# Anderson's bound from overlapping clusters, with boundary terms: one B–C σ bond and two empty orbitals of the cation B[CH+]C

The cation C₂H₆B⁺ (SMILES B[CH+]C, with its heavy atoms numbered from the left). Its heavy atoms lie in the xy plane. Bond lengths in Å: B–C2 1.48. We keep 2 electrons in 4 atom-centred combinations of RHF/cc-pVDZ orbitals, and freeze the other 20. They are 1 = sp(B→C2), 2 = sp(C2→B), 3 = pz(C2), 4 = p(B). Only the Coulomb integrals (pp|qq) and the larger exchange integrals (pq|pq) are kept, and the mean field of the others is included in h. Off-diagonal elements of h that are smaller than 30 millihartree are dropped.

H = Σ h_pq E_pq + ½ Σ (pq|rs) (E_pq E_rs − δ_qr E_ps), where E_pq = a†_p↑ a_q↑ + a†_p↓ a_q↓. It is defined by these rounded integrals, in units of 10 millihartree, with h_pq = h_qp and (pq|rs) = (qp|rs) = (rs|pq). Any others are zero.
h11 = −95, h22 = −137, h33 = −109, h44 = −86, h12 = −47
(11|11) = 63, (11|22) = 49, (11|33) = 37, (11|44) = 49, (22|22) = 86, (22|33) = 61, (22|44) = 36, (33|33) = 59, (33|44) = 30, (44|44) = 49
(14|14) = 5, (23|23) = 7

Proved bounds are rounded outwards, and the gaps between them come from the printed numbers. Means, estimates and other approximate numbers below are rounded one at a time, so a list of them can miss its exact total in the last digit, and one that shows as zero may just be small. The bounds and gains that are used to compare choices come from unrounded coefficients, so a proof with rounded ones can differ from them. Choices that are combined are tuned again together, so their gains do not simply add.

The aim is to bound the lowest energy E of 2 electrons from below. If H is a sum of terms H_c on small clusters, and each has the lowest level e_c, then every H_c − e_c is a sum of squares, and E ≥ Σ e_c. Let z1 = E_11 − 1 be the excess of electrons in orbital 1, S1 its spin, T12 = E_12 + E_21 a hop and P12 = (E_12² + E_21²)/2 a pair hop, and so on.

## A trial state

For an upper bound use a Gutzwiller state ψ. Start from the determinant with these molecular orbitals, given as unnormalized combinations of orbitals 1 to 4:
two electrons in (3, 4, 0, 0)
Expand it in occupations of the original orbitals, and multiply each term by g_p for every doubly occupied p, with g = (0.9, 0.9, 1, 1).
Summing exactly over its determinants gives ⟨z⟩ ≈ (−0.25, 0.25, −1.00, −1.00) and E ≤ −268.78.

## Making H short-ranged

Choose a few clusters so that every hop and exchange integral lies in one, preferring those whose couplings are strong and share an orbital: A = {1, 2, 3} and B = {1, 2, 4}. We allow at most four clusters of three orbitals, and stop sooner if an extra one would add little in that respect.
In terms of the z, H has the constant −171, the linear terms 69 z1 + 48.5 z2 + 45 z3 + 51 z4, and the repulsion ½ Σ J_pq z_p z_q, with J_pq = (pp|qq) − ½ (pq|pq) for p ≠ q and J_pp = (pp|pp). An exchange integral also contributes (pq|pq)(P_pq − 2 S_p·S_q). The repulsion reaches beyond the clusters, so split it into a part that fits inside them and a long-ranged part W(z) that is a sum of squares when the charges add up to zero. The more is kept inside, the less is lost with W. Tuned numerically for clusters that share each term equally, and rounded, the part inside is
10.3 z1² + 13.2 z2² − 16.2 z3² − 22.6 z4² − 12.8 z1 z3 − 7.4 z1 z4 − 10.4 z2 z3 − 14 z2 z4
Exact elimination shows that the rest, W, is nonnegative for charges that add up to zero. So W(z − m) ≥ 0 for m = (−0.3, 0.3, −1, −1), which is near ⟨z⟩ and has the same sum as z. Dropping that square leaves W(z) − W(z − m), which has at most a constant and terms that are linear in z. Since Σ z = −2, we can also take a tuned chemical potential μ = −76.2 from every linear term and put it in the constant, which matters because the number of electrons in a cluster is not fixed. Then
H ≥ −137.32 + 43.48 z1 + 9.98 z2 + 5.23 z3 + 1.83 z4 + 10.3 z1² + 13.2 z2² − 16.2 z3² − 22.6 z4² − 12.8 z1 z3 − 7.4 z1 z4 − 10.4 z2 z3 − 14 z2 z4 − 47 T12 − 10 S1·S4 + 5 P14 − 14 S2·S3 + 7 P23

## Equal shares

Divide each term about equally among the clusters that contain it:
HA = 21.7 z1 + 5 z2 + 5.23 z3 + 5.2 z1² + 6.6 z2² − 16.2 z3² − 23.5 T12 − 12.8 z1 z3 − 10.4 z2 z3 − 14 S2·S3 + 7 P23
HB = 21.78 z1 + 4.98 z2 + 1.83 z4 + 5.1 z1² + 6.6 z2² − 22.6 z4² − 23.5 T12 − 7.4 z1 z4 − 10 S1·S4 + 5 P14 − 14 z2 z4

| cluster | lowest level, rounded down, with its three best numbers of electrons |
| --- | --- |
| A | −59.53 with 0 (singlet); −66.12 with 1 (doublet); −66.17 with 2 (singlet) |
| B | −66.88 with 1 (doublet); −66.87 with 2 (singlet); −66.8 with 4 (singlet) |

So E ≥ −137.32 − 66.17 − 66.88 = −270.37.

## Where the clusters disagree

The bound can be low because we dropped a square, or because the separate ground states of the clusters fail to fit together into one state of all the electrons. To fit, they must at least agree about the orbitals that they share. We compare seven types of operator on those orbitals: charges, squared charges, products of charges, hops, spin couplings, pair hops and hops times charges, by which we mean (z_p + z_q) T_pq. Here are the means in those ground states, for up to three operators of each type, on which they differ most.

| operator | in each cluster | in ψ |
| --- | --- | --- |
| z1 | −0.32 in A, −0.62 in B | −0.25 |
| z2 | 0.31 in A, −0.38 in B | 0.25 |
| z1² | 0.51 in A, 0.62 in B | 0.49 |
| z2² | 0.51 in A, 0.38 in B | 0.49 |
| z1 z2 | −0.50 in A, 0.00 in B | −0.49 |
| T12 | 1.88 in A, 0.97 in B | 1.93 |
| S1·S2 | −0.37 in A, 0.00 in B | −0.39 |
| P12 | 0.39 in A, 0.00 in B | 0.42 |
| (z1 + z2) T12 | 0.00 in A, −0.97 in B | 0.00 |

Adding x times an operator to one cluster and taking it from another leaves the sum unchanged. To first order it raises the bound by x times the difference of the means, so it should be added where its mean is larger. But that holds only until another level of a cluster becomes its lowest, which can be almost at once, as tuning μ tends to leave two levels nearly tied. So the means are only a guide. Even operators that aren't in H can be moved.

Here is the bound when some types of operator may be moved in the best way, with μ and the split of the repulsion tuned again each time (computed, not proved). With exactly equal shares it is about −270.32, and all the types together would give about −269.00. To find which of them matter, add them one at a time, best first. Stop at four, or once all the rest would gain less than 1 millihartree or 8% of the remaining gap to the upper bound. Besides rounding, two things can make a proof fall short of these bounds: its tuning favours small coefficients, and leaves W a safety margin.

Alone: charges, −269.00; squared charges, −270.19; products of charges, −270.24; hops, −269.87; spin couplings, −270.19; pair hops, −270.27; hops times charges, −270.32. Take the charges.

## A second bound

Tuned again for that choice, and rounded, the part inside is
0.5 z1² + 8.1 z2² + 6.4 z3² + 0.2 z4² − 16.8 z1 z2 − 16.5 z1 z3 + 3.2 z1 z4 + 0.1 z2 z3 − 11 z2 z4
Exact elimination shows that the new W is also nonnegative for charges that add up to zero. With the same m, and μ = −67.5,
H ≥ −111.129 + 40.84 z1 + 12.8 z2 + 37.47 z3 + 41.01 z4 + 0.5 z1² + 8.1 z2² + 6.4 z3² + 0.2 z4² − 16.8 z1 z2 − 16.5 z1 z3 + 3.2 z1 z4 + 0.1 z2 z3 − 11 z2 z4 − 47 T12 − 10 S1·S4 + 5 P14 − 14 S2·S3 + 7 P23

Letting the charges move, and rounding, gives
HA = 10.5 z1 + 12 z2 + 37.47 z3 + 0.3 z1² + 4 z2² + 6.4 z3² − 8.4 z1 z2 − 23.5 T12 − 16.5 z1 z3 + 0.1 z2 z3 − 14 S2·S3 + 7 P23
HB = 30.34 z1 + 0.8 z2 + 41.01 z4 + 0.2 z1² + 4.1 z2² + 0.2 z4² − 8.4 z1 z2 − 23.5 T12 + 3.2 z1 z4 − 10 S1·S4 + 5 P14 − 11 z2 z4

| cluster | lowest level, rounded down, with its three best numbers of electrons |
| --- | --- |
| A | −74.07 with 0 (singlet); −73.69 with 1 (doublet); −74.13 with 2 (singlet) |
| B | −83.85 with 0 (singlet); −83.53 with 1 (doublet); −83.8 with 2 (singlet) |

So E ≥ −111.129 − 74.13 − 83.85 = −269.109.

The lower bound is at most 0.33 below the upper bound. Evaluating each nonnegative part in ψ shows where that slack lies.

| part | slack |
| --- | --- |
| the dropped square W(z − m) | 0.04 |
| cluster A, above its lowest level | 0.18 |
| cluster B, above its lowest level | 0.10 |
| rounding of the total and of the rows above | 0.01 |

## Result

So, rounding outwards, −269.11 ≤ E ≤ −268.78 is proved for this Hamiltonian. The window is 0.33 wide (about 3.3 millihartree). Diagonalizing in floating point gives E ≈ −269.00, which isn't part of the proof.

# The same method for one B–C σ bond and two empty orbitals of the cation B[CH+]C with its B–C2 bond stretched to 1.95 Å

The cation C₂H₆B⁺ (SMILES B[CH+]C, with its heavy atoms numbered from the left), with its B–C2 bond stretched from 1.48 to 1.95 Å. Its heavy atoms lie in the xy plane. We keep 2 electrons in 4 atom-centred combinations of RHF/cc-pVDZ orbitals, and freeze the other 20. They are 1 = sp(B→C2), 2 = sp(C2→B), 3 = pz(C2), 4 = p(B). Only the Coulomb integrals (pp|qq) and the larger exchange integrals (pq|pq) are kept, and the mean field of the others is included in h.

H = Σ h_pq E_pq + ½ Σ (pq|rs) (E_pq E_rs − δ_qr E_ps), where E_pq = a†_p↑ a_q↑ + a†_p↓ a_q↓. It is defined by these rounded integrals, in units of 10 millihartree, with h_pq = h_qp and (pq|rs) = (qp|rs) = (rs|pq). Any others are zero.
h11 = −93, h22 = −130, h33 = −105, h44 = −78, h12 = −25
(11|11) = 59, (11|22) = 40, (11|33) = 30, (11|44) = 46, (22|22) = 77, (22|33) = 58, (22|44) = 29, (33|33) = 60, (33|44) = 24, (44|44) = 49
(14|14) = 4, (23|23) = 6

The aim is to bound the lowest energy E of 2 electrons from below.

## A trial state

For an upper bound use a Gutzwiller state ψ. Start from the determinant with these molecular orbitals, given as unnormalized combinations of orbitals 1 to 4:
two electrons in (7, 10, 0, 0)
Expand it in occupations of the original orbitals, and multiply each term by g_p for every doubly occupied p, with g = (0.8, 0.8, 1, 1).
Summing exactly over its determinants gives ⟨z⟩ ≈ (−0.27, 0.27, −1.00, −1.00) and E ≤ −225.19.

## Making H short-ranged

Choose a few clusters so that every hop and exchange integral lies in one, preferring those whose couplings are strong and share an orbital: A = {1, 2, 3} and B = {1, 2, 4}. We allow at most four clusters of three orbitals, and stop sooner if an extra one would add little in that respect.
In terms of the z, H has the constant −184, the linear terms 50.5 z1 + 32.5 z2 + 34 z3 + 43.5 z4, and the repulsion ½ Σ J_pq z_p z_q, with J_pq = (pp|qq) − ½ (pq|pq) for p ≠ q and J_pp = (pp|pp). An exchange integral also contributes (pq|pq)(P_pq − 2 S_p·S_q). The repulsion reaches beyond the clusters, so split it into a part that fits inside them and a long-ranged part W(z) that is a sum of squares when the charges add up to zero. Tuned numerically for clusters that share each term equally, and rounded, the part inside is
14.3 z1² + 14.7 z2² − 9.3 z3² − 15.7 z4² + 5.6 z1 z2 − 6.3 z1 z3 − 1.1 z1 z4 − 3.5 z2 z3 − 6.6 z2 z4
Exact elimination shows that the rest, W, is nonnegative for charges that add up to zero. So W(z − m) ≥ 0 for m = (−0.3, 0.3, −1, −1), which is near ⟨z⟩ and has the same sum as z. Dropping that square leaves W(z) − W(z − m), which has at most a constant and terms that are linear in z. Since Σ z = −2, we can also take a tuned chemical potential μ = −65.6 from every linear term and put it in the constant, which matters because the number of electrons in a cluster is not fixed. Then
H ≥ −152.904 + 35.9 z1 + 7.96 z2 + 3.66 z3 + 1.85 z4 + 14.3 z1² + 14.7 z2² − 9.3 z3² − 15.7 z4² + 5.6 z1 z2 − 6.3 z1 z3 − 1.1 z1 z4 − 3.5 z2 z3 − 6.6 z2 z4 − 25 T12 − 8 S1·S4 + 4 P14 − 12 S2·S3 + 6 P23

## Equal shares

Divide each term about equally among the clusters that contain it:
HA = 17.9 z1 + 4 z2 + 3.66 z3 + 7.2 z1² + 7.3 z2² − 9.3 z3² + 2.8 z1 z2 − 12.5 T12 − 6.3 z1 z3 − 3.5 z2 z3 − 12 S2·S3 + 6 P23
HB = 18 z1 + 3.96 z2 + 1.85 z4 + 7.1 z1² + 7.4 z2² − 15.7 z4² + 2.8 z1 z2 − 12.5 T12 − 1.1 z1 z4 − 8 S1·S4 + 4 P14 − 6.6 z2 z4

| cluster | lowest level, rounded down, with its three best numbers of electrons |
| --- | --- |
| A | −27.36 with 0 (singlet); −36.63 with 1 (doublet); −36.64 with 2 (singlet) |
| B | −38.39 with 1 (doublet); −38.34 with 2 (singlet); −38.41 with 4 (singlet) |

So E ≥ −152.904 − 36.64 − 38.41 = −227.954.

## Where the clusters disagree

The bound can be low because we dropped a square, or because the separate ground states of the clusters fail to fit together into one state of all the electrons. Here are the means in those ground states, for up to three operators of each type, on which they differ most.

| operator | in each cluster | in ψ |
| --- | --- | --- |
| z1 | −0.43 in A, −0.46 in B | −0.27 |
| z2 | 0.40 in A, 0.47 in B | 0.27 |
| z1 z2 | −0.51 in A, −0.55 in B | −0.45 |
| T12 | 1.77 in A, 1.74 in B | 1.88 |

Here is the bound when some types of operator may be moved in the best way, with μ and the split of the repulsion tuned again each time (computed, not proved). With exactly equal shares it is about −227.86, and all the types together would give about −225.47.

Alone: charges, −225.47; squared charges, −227.46; products of charges, −227.62; hops, −227.44; spin couplings, −227.48; pair hops, −227.79; hops times charges, −227.85. Take the charges.

## A second bound

Tuned again for that choice, and rounded, the part inside is
1.6 z1² + 4.1 z2² + 11.4 z3² + 2 z4² − 22.2 z1 z2 − 16.2 z1 z3 + 7.4 z1 z4 + 2.2 z2 z3 − 14.1 z2 z4
Exact elimination shows that the new W is also nonnegative for charges that add up to zero. With the same m, and μ = −48.6,
H ≥ −147.979 + 18.22 z1 − 12.82 z2 + 23.38 z3 + 25.05 z4 + 1.6 z1² + 4.1 z2² + 11.4 z3² + 2 z4² − 22.2 z1 z2 − 16.2 z1 z3 + 7.4 z1 z4 + 2.2 z2 z3 − 14.1 z2 z4 − 25 T12 − 8 S1·S4 + 4 P14 − 12 S2·S3 + 6 P23

Letting the charges move, and rounding, gives
HA = −1.5 z1 + 1.2 z2 + 23.38 z3 + 0.8 z1² + 2 z2² + 11.4 z3² − 11.1 z1 z2 − 12.5 T12 − 16.2 z1 z3 + 2.2 z2 z3 − 12 S2·S3 + 6 P23
HB = 19.72 z1 − 14.02 z2 + 25.05 z4 + 0.8 z1² + 2.1 z2² + 2 z4² − 11.1 z1 z2 − 12.5 T12 + 7.4 z1 z4 − 8 S1·S4 + 4 P14 − 14.1 z2 z4

| cluster | lowest level, rounded down, with its three best numbers of electrons |
| --- | --- |
| A | −33.98 with 0 (singlet); −32.52 with 1 (doublet); −33.94 with 2 (singlet) |
| B | −43.65 with 0 (singlet); −42.02 with 1 (doublet); −43.7 with 2 (singlet) |

So E ≥ −147.979 − 33.98 − 43.7 = −225.659.

The lower bound is at most 0.47 below the upper bound.

| part | slack |
| --- | --- |
| the dropped square W(z − m) | 0.04 |
| cluster A, above its lowest level | 0.39 |
| cluster B, above its lowest level | 0.04 |

## Result

So, rounding outwards, −225.66 ≤ E ≤ −225.19 is proved for this Hamiltonian. The window is 0.47 wide (about 4.7 millihartree). Diagonalizing in floating point gives E ≈ −225.47, which isn't part of the proof.

# The same method for one B–C σ bond and two empty orbitals of the cation B[CH+]C with its B–C2 bond stretched to 2.70 Å

The cation C₂H₆B⁺ (SMILES B[CH+]C, with its heavy atoms numbered from the left), with its B–C2 bond stretched from 1.48 to 2.70 Å. Its heavy atoms lie in the xy plane. We keep 2 electrons in 4 atom-centred combinations of RHF/cc-pVDZ orbitals, and freeze the other 20. They are 1 = sp(B→C2), 2 = sp(C2→B), 3 = pz(C2), 4 = p(B). Only the Coulomb integrals (pp|qq) and the larger exchange integrals (pq|pq) are kept, and the mean field of the others is included in h.

H = Σ h_pq E_pq + ½ Σ (pq|rs) (E_pq E_rs − δ_qr E_ps), where E_pq = a†_p↑ a_q↑ + a†_p↓ a_q↓. It is defined by these rounded integrals, in units of 10 millihartree, with h_pq = h_qp and (pq|rs) = (qp|rs) = (rs|pq). Any others are zero.
h11 = −78, h22 = −123, h33 = −99, h44 = −65, h12 = −12
(11|11) = 52, (11|22) = 29, (11|33) = 23, (11|44) = 44, (22|22) = 67, (22|33) = 54, (22|44) = 22, (33|33) = 59, (33|44) = 18, (44|44) = 48
(14|14) = 3, (23|23) = 6

The aim is to bound the lowest energy E of 2 electrons from below.

## A trial state

For an upper bound use a Gutzwiller state ψ. Start from the determinant with these molecular orbitals, given as unnormalized combinations of orbitals 1 to 4:
two electrons in (2, 5, 0, 0)
Expand it in occupations of the original orbitals, and multiply each term by g_p for every doubly occupied p, with g = (0.7, 0.6, 1, 1).
Summing exactly over its determinants gives ⟨z⟩ ≈ (−0.50, 0.50, −1.00, −1.00) and E ≤ −194.14.

## Making H short-ranged

Choose a few clusters so that every hop and exchange integral lies in one, preferring those whose couplings are strong and share an orbital: A = {1, 2, 3} and B = {1, 2, 4}. We allow at most four clusters of three orbitals, and stop sooner if an extra one would add little in that respect.
In terms of the z, H has the constant −179.5, the linear terms 42.5 z1 + 12.5 z2 + 22.5 z3 + 41.5 z4, and the repulsion ½ Σ J_pq z_p z_q, with J_pq = (pp|qq) − ½ (pq|pq) for p ≠ q and J_pp = (pp|pp). An exchange integral also contributes (pq|pq)(P_pq − 2 S_p·S_q). The repulsion reaches beyond the clusters, so split it into a part that fits inside them and a long-ranged part W(z) that is a sum of squares when the charges add up to zero. Tuned numerically for clusters that share each term equally, and rounded, the part inside is
13.7 z1² + 13 z2² − 3.7 z3² − 10.6 z4² + 5.3 z1 z2 − 2.3 z1 z3 + 2.3 z1 z4 − 0.5 z2 z3 − 2 z2 z4
Exact elimination shows that the rest, W, is nonnegative for charges that add up to zero. So W(z − m) ≥ 0 for m = (−0.5, 0.5, −1, −1), which is near ⟨z⟩ and has the same sum as z. Dropping that square leaves W(z) − W(z − m), which has at most a constant and terms that are linear in z. Since Σ z = −2, we can also take a tuned chemical potential μ = −56.2 from every linear term and put it in the constant, which matters because the number of electrons in a cluster is not fixed. Then
H ≥ −150.175 + 32.75 z1 + 1.85 z2 + 7.4 z3 + 2.4 z4 + 13.7 z1² + 13 z2² − 3.7 z3² − 10.6 z4² + 5.3 z1 z2 − 2.3 z1 z3 + 2.3 z1 z4 − 0.5 z2 z3 − 2 z2 z4 − 12 T12 − 6 S1·S4 + 3 P14 − 12 S2·S3 + 6 P23

## Equal shares

Divide each term about equally among the clusters that contain it:
HA = 16.4 z1 + 0.9 z2 + 7.4 z3 + 6.8 z1² + 6.5 z2² − 3.7 z3² + 2.6 z1 z2 − 6 T12 − 2.3 z1 z3 − 0.5 z2 z3 − 12 S2·S3 + 6 P23
HB = 16.35 z1 + 0.95 z2 + 2.4 z4 + 6.9 z1² + 6.5 z2² − 10.6 z4² + 2.7 z1 z2 − 6 T12 + 2.3 z1 z4 − 6 S1·S4 + 3 P14 − 2 z2 z4

| cluster | lowest level, rounded down, with its three best numbers of electrons |
| --- | --- |
| A | −15.3 with 0 (singlet); −24.91 with 1 (doublet); −24.88 with 2 (singlet) |
| B | −22.84 with 1 (doublet); −22.91 with 2 (singlet); −22.91 with 4 (singlet) |

So E ≥ −150.175 − 24.91 − 22.91 = −197.995.

## Where the clusters disagree

The bound can be low because we dropped a square, or because the separate ground states of the clusters fail to fit together into one state of all the electrons. Here are the means in those ground states, for up to three operators of each type, on which they differ most.

| operator | in each cluster | in ψ |
| --- | --- | --- |
| z1 | −0.91 in A, −0.68 in B | −0.50 |
| z2 | −0.09 in A, 0.69 in B | 0.50 |
| z1² | 0.91 in A, 0.71 in B | 0.54 |
| z2² | 0.09 in A, 0.71 in B | 0.54 |
| z1 z2 | 0.00 in A, −0.70 in B | −0.54 |
| T12 | 0.58 in A, 1.43 in B | 1.64 |
| S1·S2 | 0.00 in A, −0.22 in B | −0.35 |
| P12 | 0.00 in A, 0.17 in B | 0.19 |
| (z1 + z2) T12 | −0.58 in A, 0.00 in B | 0.00 |

Here is the bound when some types of operator may be moved in the best way, with μ and the split of the repulsion tuned again each time (computed, not proved). With exactly equal shares it is about −197.91, and all the types together would give about −194.53.

Alone: charges, −194.53; squared charges, −196.41; products of charges, −196.88; hops, −197.34; spin couplings, −196.65; pair hops, −197.85; hops times charges, −197.91. Take the charges.

## A second bound

Tuned again for that choice, and rounded, the part inside is
8.7 z1² + 3.4 z2² + 8.6 z3² + 2.6 z4² − 18.3 z1 z2 − 15.1 z1 z3 + 26 z1 z4 + 0.1 z2 z3 − 6.9 z2 z4
Exact elimination shows that the new W is also nonnegative for charges that add up to zero. With the same m, and μ = −43.5,
H ≥ −140.225 + 37.75 z1 − 17.35 z2 + 12.6 z3 + 30.4 z4 + 8.7 z1² + 3.4 z2² + 8.6 z3² + 2.6 z4² − 18.3 z1 z2 − 15.1 z1 z3 + 26 z1 z4 + 0.1 z2 z3 − 6.9 z2 z4 − 12 T12 − 6 S1·S4 + 3 P14 − 12 S2·S3 + 6 P23

Letting the charges move, and rounding, gives
HA = −1.8 z1 − 5 z2 + 12.6 z3 + 4.3 z1² + 1.7 z2² + 8.6 z3² − 9.2 z1 z2 − 6 T12 − 15.1 z1 z3 + 0.1 z2 z3 − 12 S2·S3 + 6 P23
HB = 39.55 z1 − 12.35 z2 + 30.4 z4 + 4.4 z1² + 1.7 z2² + 2.6 z4² − 9.1 z1 z2 − 6 T12 + 26 z1 z4 − 6 S1·S4 + 3 P14 − 6.9 z2 z4

| cluster | lowest level, rounded down, with its three best numbers of electrons |
| --- | --- |
| A | −15.4 with 0 (singlet); −15.03 with 1 (doublet); −15.29 with 2 (singlet) |
| B | −38.9 with 0 (singlet); −38.93 with 1 (doublet); −39.06 with 2 (singlet) |

So E ≥ −140.225 − 15.4 − 39.06 = −194.685.

The lower bound is at most 0.55 below the upper bound.

| part | slack |
| --- | --- |
| the dropped square W(z − m) | 0.03 |
| cluster A, above its lowest level | 0.48 |
| cluster B, above its lowest level | 0.03 |
| rounding of the total and of the rows above | 0.01 |

## Result

So, rounding outwards, −194.69 ≤ E ≤ −194.14 is proved for this Hamiltonian. The window is 0.55 wide (about 5.5 millihartree). Diagonalizing in floating point gives E ≈ −194.53, which isn't part of the proof.

# The same method for 8 electrons in 6 orbitals of CrS₂

CrS₂, linear at the metal. It lies along z. Bond lengths in Å: Cr–S2, Cr–S3 2.05. We keep 8 electrons in 6 atom-centred combinations of ROHF/def2-SVP orbitals of the triplet, and freeze the other 48. They are 1 = sp(S2), 2 = sp(S3), 3 = dyz(Cr), 4 = py(S2), 5 = py(S3), 6 = dz²(Cr). Only the Coulomb integrals (pp|qq) and the larger exchange integrals (pq|pq) are kept, and the mean field of the others is included in h. Off-diagonal elements of h that are smaller than 40 millihartree are dropped.

H = Σ h_pq E_pq + ½ Σ (pq|rs) (E_pq E_rs − δ_qr E_ps), where E_pq = a†_p↑ a_q↑ + a†_p↓ a_q↓. It is defined by these rounded integrals, in units of 10 millihartree, with h_pq = h_qp and (pq|rs) = (qp|rs) = (rs|pq). Any others are zero.
h11 = −239, h22 = −239, h33 = −248, h44 = −212, h55 = −212, h66 = −246, h16 = 4, h26 = 4, h34 = −6, h35 = 6
(11|11) = 58, (11|22) = 10, (11|33) = 21, (11|44) = 43, (11|55) = 12, (11|66) = 20, (22|22) = 58, (22|33) = 21, (22|44) = 12, (22|55) = 43, (22|66) = 20, (33|33) = 72, (33|44) = 26, (33|55) = 26, (33|66) = 65, (44|44) = 45, (44|55) = 14, (44|66) = 25, (55|55) = 45, (55|66) = 25, (66|66) = 67
(14|14) = 6, (25|25) = 6

The aim is to bound the lowest energy E of 8 electrons from below.

## A trial state

For an upper bound use a Gutzwiller state ψ. Start from the determinant with these molecular orbitals, given as unnormalized combinations of orbitals 1 to 6:
two electrons in each of (20, 0, 0, 0, 0, −1), (0, 20, 0, 0, 0, −1) and (0, 0, 11, 20, −20, 0)
one up electron in each of (0, 0, 0, 1, 1, 0) and (1, 1, 0, 0, 0, 20)
Expand it in occupations of the original orbitals, and multiply each term by g_p for every doubly occupied p, with g = (1, 1, 0.75, 0.2, 0.2, 1).
Summing exactly over its determinants gives ⟨z⟩ ≈ (1.00, 1.00, −0.10, 0.05, 0.05, 0.00) and E ≤ −1171.71.

## Making H short-ranged

Choose a few clusters so that every hop and exchange integral lies in one, preferring those whose couplings are strong and share an orbital: A = {1, 2, 6}, B = {1, 3, 4}, C = {2, 3, 5} and D = {3, 4, 5}. We allow at most four clusters of three orbitals, and stop sooner if an extra one would add little in that respect.
In terms of the z, H has the constant −1019, the linear terms −107 z1 − 107 z2 − 53 z3 − 72.5 z4 − 72.5 z5 − 57.5 z6, and the repulsion ½ Σ J_pq z_p z_q, with J_pq = (pp|qq) − ½ (pq|pq) for p ≠ q and J_pp = (pp|pp). An exchange integral also contributes (pq|pq)(P_pq − 2 S_p·S_q). The repulsion reaches beyond the clusters, so split it into a part that fits inside them and a long-ranged part W(z) that is a sum of squares when the charges add up to zero. Tuned numerically for clusters that share each term equally, and rounded, the part inside is
−1.7 z2² − 2.8 z3² + 8.8 z4² + 9.2 z5² + 7.2 z6² − 6.5 z1 z2 − 4.3 z1 z3 + 3.2 z1 z4 + 4.2 z1 z6 − 4.2 z2 z3 + 3.2 z2 z5 + 5 z2 z6 − 9.6 z3 z4 − 10 z3 z5 + 1.4 z4 z5
Exact elimination shows that the rest, W, is nonnegative for charges that add up to zero. So W(z − m) ≥ 0 for m = (1, 1, −0.1, 0.1, 0, 0), which is near ⟨z⟩ and has the same sum as z. Dropping that square leaves W(z) − W(z − m), which has at most a constant and terms that are linear in z. Since Σ z = 2, we can also take a tuned chemical potential μ = −17.1 from every linear term and put it in the constant, which matters because the number of electrons in a cluster is not fixed. Then
H ≥ −1129.399 − 14.25 z1 − 13.32 z2 + 10.4 z3 − 7.42 z4 − 8.94 z5 − 13.6 z6 − 1.7 z2² − 2.8 z3² + 8.8 z4² + 9.2 z5² + 7.2 z6² − 6.5 z1 z2 − 4.3 z1 z3 + 3.2 z1 z4 + 4.2 z1 z6 − 4.2 z2 z3 + 3.2 z2 z5 + 5 z2 z6 − 9.6 z3 z4 − 10 z3 z5 + 1.4 z4 z5 − 12 S1·S4 + 6 P14 + 4 T16 − 12 S2·S5 + 6 P25 + 4 T26 − 6 T34 + 6 T35

## Equal shares

Divide each term about equally among the clusters that contain it:
HA = −7.1 z1 − 6.7 z2 − 13.6 z6 − 0.8 z2² + 7.2 z6² − 6.5 z1 z2 + 4.2 z1 z6 + 4 T16 + 5 z2 z6 + 4 T26
HB = −7.15 z1 + 3.5 z3 − 3.7 z4 − 0.9 z3² + 4.4 z4² − 4.3 z1 z3 + 3.2 z1 z4 − 12 S1·S4 + 6 P14 − 4.8 z3 z4 − 3 T34
HC = −6.62 z2 + 3.5 z3 − 4.5 z5 − 0.9 z2² − 0.9 z3² + 4.6 z5² − 4.2 z2 z3 + 3.2 z2 z5 − 12 S2·S5 + 6 P25 − 5 z3 z5 + 3 T35
HD = 3.4 z3 − 3.72 z4 − 4.44 z5 − z3² + 4.4 z4² + 4.6 z5² − 4.8 z3 z4 − 3 T34 − 5 z3 z5 + 3 T35 + 1.4 z4 z5

| cluster | lowest level, rounded down, with its three best numbers of electrons |
| --- | --- |
| A | −18.68 with 4 (singlet); −23.35 with 5 (doublet); −18.3 with 6 (singlet) |
| B | −10.64 with 2 (singlet); −10.58 with 4 (singlet); −10.16 with 5 (doublet) |
| C | −10.91 with 2 (singlet); −10.85 with 4 (singlet); −10.82 with 6 (singlet) |
| D | −5.96 with 2 (singlet); −5.94 with 3 (doublet); −5.69 with 4 (singlet) |

So E ≥ −1129.399 − 23.35 − 10.64 − 10.91 − 5.96 = −1180.259.

## Where the clusters disagree

The bound can be low because we dropped a square, or because the separate ground states of the clusters fail to fit together into one state of all the electrons. Here are the means in those ground states, for up to three operators of each type, on which they differ most.

| operator | in each cluster | in ψ |
| --- | --- | --- |
| z1 | 0.93 in A, 0.47 in B | 1.00 |
| z2 | 0.93 in A, 0.34 in C | 1.00 |
| z4 | −0.49 in B, −0.07 in D | 0.05 |
| z3² | 0.99 in B, 0.98 in C, 0.88 in D | 0.19 |
| z4² | 0.99 in B, 0.09 in D | 0.10 |
| z5² | 0.98 in C, 0.08 in D | 0.10 |
| z3 z4 | 0.49 in B, 0.00 in D | −0.09 |
| T34 | 0.18 in B, 0.57 in D | 0.98 |
| S3·S4 | −0.01 in B, −0.04 in D | −0.40 |
| (z3 + z4) T34 | 0.00 in B, −0.46 in D | −0.02 |
| z3 z5 | 0.36 in C, −0.01 in D | −0.09 |
| T35 | −0.24 in C, −0.55 in D | −0.98 |
| S3·S5 | −0.02 in C, −0.05 in D | −0.40 |
| (z3 + z5) T35 | 0.00 in C, 0.42 in D | 0.02 |

Here is the bound when some types of operator may be moved in the best way, with μ and the split of the repulsion tuned again each time (computed, not proved). With exactly equal shares it is about −1180.07, and all the types together would give about −1172.64.

Alone: charges, −1173.99; squared charges, −1179.27; products of charges, −1180.07; hops, −1179.48; spin couplings, −1178.55; pair hops, −1179.82; hops times charges, −1179.83. Take the charges.

Adding next: squared charges, −1173.92; products of charges, −1173.96; hops, −1173.90; spin couplings, −1173.61; pair hops, −1173.94; hops times charges, −1173.98. Take the spin couplings.

Adding next: squared charges, −1173.16; products of charges, −1173.50; hops, −1173.57; pair hops, −1173.59; hops times charges, −1173.61. Take the squared charges.

Adding next: products of charges, −1173.13; hops, −1173.06; pair hops, −1173.14; hops times charges, −1173.15. Take the hops.

## A second bound

Tuned again for that choice, and rounded, the part inside is
20.6 z1² + 20.3 z2² − 1.4 z3² + 19 z4² + 18.7 z5² + 3.6 z6² − 7 z1 z2 − 23.5 z1 z3 + 28.3 z1 z4 − 11.6 z1 z6 − 23.8 z2 z3 + 27.7 z2 z5 − 11.7 z2 z6 − 12.8 z3 z4 − 13 z3 z5 + 6.8 z4 z5
Exact elimination shows that the new W is also nonnegative for charges that add up to zero. With the same m, and μ = −17.1,
H ≥ −1080.761 − 59.38 z1 − 58.78 z2 + 49.8 z3 − 34.88 z4 − 34.28 z5 + 18.9 z6 + 20.6 z1² + 20.3 z2² − 1.4 z3² + 19 z4² + 18.7 z5² + 3.6 z6² − 7 z1 z2 − 23.5 z1 z3 + 28.3 z1 z4 − 11.6 z1 z6 − 23.8 z2 z3 + 27.7 z2 z5 − 11.7 z2 z6 − 12.8 z3 z4 − 13 z3 z5 + 6.8 z4 z5 − 12 S1·S4 + 6 P14 + 4 T16 − 12 S2·S5 + 6 P25 + 4 T26 − 6 T34 + 6 T35

Letting the charges, spin couplings, squared charges and hops move, and rounding, gives
HA = −14.8 z1 − 14.3 z2 + 18.9 z6 + 10.8 z1² + 10.6 z2² + 3.6 z6² − 7 z1 z2 − 11.6 z1 z6 + 4 T16 − 11.7 z2 z6 + 4 T26
HB = −44.58 z1 + 23.7 z3 − 31.8 z4 + 9.8 z1² + 0.4 z3² + 14.1 z4² − 23.5 z1 z3 + 28.3 z1 z4 − 12 S1·S4 + 6 P14 − 6.4 z3 z4 − 3.9 T34 − 2.9 S3·S4
HC = −44.48 z2 + 24 z3 − 31.1 z5 + 9.7 z2² + 0.4 z3² + 13.6 z5² − 23.8 z2 z3 + 27.7 z2 z5 − 12 S2·S5 + 6 P25 − 6.5 z3 z5 + 3.8 T35 − 2.8 S3·S5
HD = 2.1 z3 − 3.08 z4 − 3.18 z5 − 2.2 z3² + 4.9 z4² + 5.1 z5² − 6.4 z3 z4 − 2.1 T34 + 2.9 S3·S4 − 6.5 z3 z5 + 2.2 T35 + 2.8 S3·S5 + 6.8 z4 z5

| cluster | lowest level, rounded down, with its three best numbers of electrons |
| --- | --- |
| A | −16.11 with 2 (singlet); −16.09 with 5 (doublet); −15.5 with 6 (singlet) |
| B | −35.46 with 3 (doublet); −35.53 with 4 (singlet); −35.53 with 5 (doublet) |
| C | −35.44 with 3 (doublet); −35.51 with 4 (singlet); −35.51 with 5 (doublet) |
| D | −5.36 with 2 (singlet); −5.26 with 3 (doublet); −5.27 with 5 (doublet) |

So E ≥ −1080.761 − 16.11 − 35.53 − 35.51 − 5.36 = −1173.271.

The lower bound is at most 1.57 below the upper bound.

| part | slack |
| --- | --- |
| the dropped square W(z − m) | 0.42 |
| cluster A, above its lowest level | 0.72 |
| cluster B, above its lowest level | 0.14 |
| cluster C, above its lowest level | 0.14 |
| cluster D, above its lowest level | 0.14 |
| rounding of the total and of the rows above | 0.01 |

## Result

So, rounding outwards, −1173.28 ≤ E ≤ −1171.71 is proved for this Hamiltonian. The window is 1.57 wide (about 16 millihartree). Diagonalizing in floating point gives E ≈ −1171.88, which isn't part of the proof.